Temple and Schur bounds for V₄ as a cubane

Sites 1, 2 are V⁴⁺ (s = 1/2); sites 3, 4 are V³⁺ (s = 1). H = Σ J Sᵢ·Sⱼ over 6 bonds (model values, cm⁻¹):
J = 100 on 1–2
J = 70 on 1–3
J = 60 on 1–4, 2–3
J = 40 on 2–4
J = 10 on 3–4
Bound E(S), the lowest energy of total spin S, and find the ground state's spin.

Bounds are rounded outwards (lower ones down, upper ones up), and the squared elements w and the terms of Schur's sum are rounded up. Errors and differences come from the printed numbers.

With S(…) summing spins, H is H₀ = 100 S₁·S₂ + 10 S₃·S₄ + 60 S(1,2)·S(3,4) plus V = 10 S₁·S₃ − 20 S₂·S₄. If S(1,2) and S(3,4) have spins a and b, H₀ has Kambe's levels ε = 20 a(a+1) − 25 b(b+1) + 30 S(S+1) − 95. Piece by piece,
  10 S₁·S₃ ≥ −10×(1/2)×(1 + 1) = −10
  −20 S₂·S₄ ≥ −20×(1/2)×1 = −10
So V ≥ −10 − 10 = −20.

By Weyl, a sector's nth level is at least its nth ε − 20; ρ is this bound for n = 2. Its first Kambe state has ⟨H⟩ = η ≥ E, where each bond of V adds J × projection factors × the dot product of the groups it joins. V's squared elements w to other states follow from 6j symbols, and only nonzero ones are listed. Temple gives E ≥ η − Σw/(ρ − η) if η < ρ. The Schur complement gives E ≥ L if L < ρ and Σ w/(ε − 20 − L) ≤ η − L.

S = 1, 4 multiplets: (a, b) = (1, 2) at ε = −145, (0, 1) at −85, (1, 1) at −45, (1, 0) at 5.
  η = −145 + 10×(1/2)×(1/2)×(−3) − 20×(1/2)×(1/2)×(−3) = −137.5, and ρ = −105.
  To (0, 1) at −85: w = (10 − 20)²×5/24 < 20.84
  To (1, 1) at −45: w = (10 + 20)²×5/48 = 93.75
  Temple: E ≥ −137.5 − 114.59/32.5 ≥ −141.03.
  Schur: L = −139.37 works, as 20.84/34.37 + 93.75/74.37 ≤ 0.607 + 1.261 = 1.868 ≤ 1.87.

S = 0, 2 multiplets: (a, b) = (1, 1) at ε = −105, (0, 0) at −95.
  η = −105 + 10×(1/2)×(1/2)×(−2) − 20×(1/2)×(1/2)×(−2) = −100, and ρ = −115.
  To (0, 0) at −95: w = (10 − 20)²×1/2 = 50
  Temple fails, as η ≥ ρ.
  Schur: L = −117.81 works, as 50/2.81 ≤ 17.794 ≤ 17.81.

Diagonalization certifies −139.0852 ≤ E(1) ≤ −139.0851. Errors from that upper end, relative to η − E ≈ −137.5 + 139.0851 = 1.5851, with Schur and Ritz keeping the lowest Kambe states exactly:
  Weyl: ≥ −165 (1635%)
  Temple: ≥ −141.03 (123%)
  1 state: ≥ −139.37 (18%), ≤ −137.5 (100%)
  2 states: ≥ −139.43 (22%), ≤ −137.89 (75%)
  3 states: ≥ −139.0878 (0.17%), ≤ −139.069 (1.0%)
Schur's bound holds at every size, but need not rise with it.

For other spins Weyl gives E(2) ≥ −85 from (0, 2), E(3) ≥ 135 from (1, 2). So S = 1 is lowest, by between −117.81 + 139.0851 = 21.2751 and −100 + 139.0852 = 39.0852 cm⁻¹.